Levels of a sum of two powers, bounded by its classical partition function

In the continuum in three dimensions, H = −∇² + V(r) (ħ = 1, mass ½), with V(r) = r^(3/2) + 4r. Bound the lowest level E for ℓ = 0, 1, 2, 3, 5, 8 and 9, from integrals of the Boltzmann factor e^(−tV). Errors, in brackets, are relative to the kinetic energy.

Bounds are rounded outwards (lower ones down, upper ones up). Errors come from the printed numbers, unless stated otherwise.

Dividing out r^ℓ makes each of these levels a ground state in D = 3 + 2ℓ dimensions. There the classical partition function is Z = cJ/t^(D/2), with J = ∫r^(D−1) e^(−tV) dr and c = 2^(1−D)/Γ(D/2). Golden–Thompson gives e^(−tE) ≤ Z for every t (Symanzik's bound). One can instead bound the kinetic energy by the density's entropy (log-Sobolev), and then use Gibbs' variational principle. That raises the bound to E ≥ (D ln(e/2) − ln Z)/t, which is exact for an oscillator. For comparison, Hardy's inequality gives E ≥ min[V + 0.25(D − 2)²/r²]. From above, ψ = e^(−tV/2) has the energy ⟨V⟩ + 0.25t²⟨V′²⟩, where V′ = 4 + 1.5√r. Integrals are enclosed in interval arithmetic, and errors are measured from the middle of a validated node count's interval.

For ℓ = 0, D = 3, c = 1/(2√π) and 6.8514 < E < 6.8515, with a kinetic energy near 2.43.
- Hardy's inequality gives the minimum of V + 0.25/r², at r ≈ 0.46, so E ≥ 3.33 (145%).
- Symanzik, at t = 0.78: J ≈ 0.03457 and ln Z ≈ −4.258, so E ≥ 5.45 (58%).
- Log-Sobolev, at t = 0.62: J ≈ 0.064714, so tE is at least about 0.9206 + 3.2862, and E ≥ 6.785 (2.7%). Numerically, Gibbs' step causes 81% of the unrounded error.
- The trial state, at t = 0.59: ⟨V⟩ ≈ 4.604 and ⟨V′²⟩ ≈ 29.081, so E ≤ 7.14 (12%).

The log-Sobolev bound in the other sectors:
ℓ | c | t | J | ln Z | lower
1 | 1/(12√π) | 0.7 | 0.036957 | −5.4636 | 9.996 (1.8%)
2 | 1/(120√π) | 0.76 | 0.039776 | −7.6238 | 12.857 (1.3%)
3 | 1/(1680√π) | 0.8 | 0.071144 | −9.6378 | 15.499 (0.99%)
5 | 1/(665280√π) | 0.88 | 0.46099 | −13.9238 | 20.355 (0.68%)
8 | 1/(17643225600√π) | 0.96 | 41.576 | −20.0507 | 26.959 (0.45%)
9 | 1/(670442572800√π) | 0.99 | 220.94 | −22.3001 | 29.034 (0.41%)

The other two lower bounds, the trial state's upper bound, and the true level with its uncertified kinetic energy:
ℓ | Hardy | Symanzik | trial state | E between | ⟨T⟩
1 | 7.21 (79%) | 8.03 (56%) | 10.31 (7.0%) | 10.0592 and 10.0593 | 3.60
2 | 10.38 (55%) | 10.31 (56%) | 13.14 (4.8%) | 12.9159 and 12.9160 | 4.64
3 | 13.20 (42%) | 12.42 (56%) | 15.76 (3.7%) | 15.5544 and 15.5545 | 5.61
5 | 18.29 (29%) | 16.29 (56%) | 20.58 (2.4%) | 20.4051 and 20.4052 | 7.41
8 | 25.10 (19%) | 21.55 (55%) | 27.16 (1.6%) | 27.0036 and 27.0037 | 9.87
9 | 27.2 (18%) | 23.1 (56%) | 29.23 (1.4%) | 29.0773 and 29.0774 | 10.6

Hardy beats Symanzik for ℓ = 2, 3, 5, 8 and 9, but never beats log-Sobolev here.